Two-mode Dicke model of 4 + 10 qubits with a direct dipole coupling

Qubits with Pauli matrices X, Y, Z form groups of N = 4 and 10, and Σₛ sums over group s. They couple to two untruncated modes through q = a + a†, q′ = b + b† and yₛ = ΣₛXᵢ/√Nₛ. In units of a's quantum,
H = a†a + 4b†b + 0.25Σ₁Zᵢ + 2Σ₂Zᵢ + 0.4qy₁ + 0.4qy₂ − 0.25q′y₁ + 0.5q′y₂ + 0.5y₁y₂.
Enclose the ground energy E over all spin sectors, and ⟨q²⟩.

Bounds are rounded outwards (lower ones down, upper ones up), and product states' energies are rounded up. Gaps come from the printed numbers.

With |A|² = A†A, a†a = |a − a†|²/4 + q²/4 − 1/2, so the commuting coordinates x = (q, q′, y₁, y₂) have the potential xᵀKx/4, with K = [1, 0, 0.8, 0.8; 0, 4, −0.5, 1; 0.8, −0.5, 0, 1; 0.8, 1, 1, 0]. The qubits' splittings are Δ = 0.5, 4. If each group were an oscillator (Holstein–Primakoff), the squared frequencies would be the eigenvalues of diag(1, 4, 0.5, 4)(K + diag(0, 0, 0.5, 4)), so z⁴ − 33.25z³ + 274.87z² − 208.22z − 27.68 = 0 and z ≈ −0.115, 0.972, 12.3, 20.1. A negative root means that ⟨X⟩ = 0 is unstable at large N, so there is no estimate. A product state with ⟨X⟩ = 0.766, −0.075, and each mode in its best Gaussian state, gives E ≤ −21.099. Ritz's method on 19305 permutation-symmetric states about ⟨X⟩ = 0 gives E ≤ −21.301, a gain of C ≈ 0.202.

From below, subtract |A|²/4 for one operator A on each mode and each qubit, as if the ground state were a Gaussian in x.
For a: A = (a − a†) + 0.901q − 0.012q′ + 0.575y₁ + 0.159y₂. Its commutator leaves (0.901 − 1)/2 = −0.0495.
For b: A = 2(b − b†) − 0.024q + 1.982q′ − 0.293y₁ + 0.256y₂. Its commutator leaves (3.964 − 4)/2 = −0.018.
For a qubit of group 1: A = −icY + 0.908(X − y₁/√4) + (0.293q − 0.075q′ + 0.431y₁ + 0.121y₂)/√4. Its own X has the weight 0.908 + (0.431 − 0.908)/4 = 0.78875, so c = 0.5/0.78875 ≈ 0.63391 makes the commutator supply 0.25Z. In the sum over the group, Σ(X − y/√N)² = N − y² and its cross terms cancel, so the group costs 4(c² + 0.908²)/4 ≤ 1.227.
For a qubit of group 2: A = −icY + 2.009(X − y₂/√10) + (0.316q + 0.254q′ + 0.47y₁ + 1.981y₂)/√10. Its own X has the weight 2.009 + (1.981 − 2.009)/10 = 2.0062, so c = 4/2.0062 ≈ 1.9938, and the cost is 10(c² + 2.009²)/4 ≤ 20.029.
Let W's rows be the linear forms in x that end each A. What is left of K is
K + diag(0, 0, 0.908², 2.009²) − WᵀW = [0.001918, 0.000091, 0.00009, 0.001436; 0.000091, 0.001391, 0.000571, 0.000417; 0.00009, 0.000571, 0.001329, 0.000362; 0.001436, 0.000417, 0.000362, 0.006262].
That is positive semidefinite, with the nonzero pivots 0.0019, 0.0014, 0.0011, 0.0051, so E ≥ −0.0495 − 0.018 − 1.227 − 20.029 = −21.3235.

With more digits, and with parts of W left out:
restriction | lower bound | gap/C | time
no x in the modes' A (adiabatic) | −23.628 | 12 | 20 ms
W diagonal | −22.902 | 7.9 | 20 ms
no q or q′ in the qubits' A | −21.517 | 1.1 | 20 ms
no y in the modes' A | −21.752 | 2.2 | 20 ms
no restriction | −21.319 | 0.089 | 10 ms

Re-optimized squares give H + 0.05q² ≥ −21.233 and H − 0.05q² ≥ −21.442. Subtracting E ≤ −21.301 and dividing shows 1.36 ≤ ⟨q²⟩ ≤ 2.82 in the ground state, where a's vacuum has 1.

With one thing changed, and C taken afresh in each row:
change | product state's ⟨X⟩ | its energy | oscillator estimate | E | gap/C
mode–qubit couplings × 0.25 | 0, 0 | −21.00000 | −21.07908 | [−21.07376, −21.07334] | 0.0057
× 0.5 | 0, 0 | −21.0000 | −21.1243 | [−21.1109, −21.1097] | 0.011
× 0.75 | 0.374, −0.048 | −21.0028 | unstable | [−21.1831, −21.1788] | 0.024
× 1.5 | 0.949, 0.048 | −21.750 | unstable | [−22.012, −21.947] | 0.33
× 2 | 0.991, 0.546 | −24.116 | unstable | [−24.429, −24.313] | 0.59
each N × 4 | 0.766, −0.075 | −84.397 | unstable | [−84.614, −84.543] | 0.49
each N × 20 | 0.766, −0.075 | −421.986 | unstable | [−422.200, −422.118] | 0.62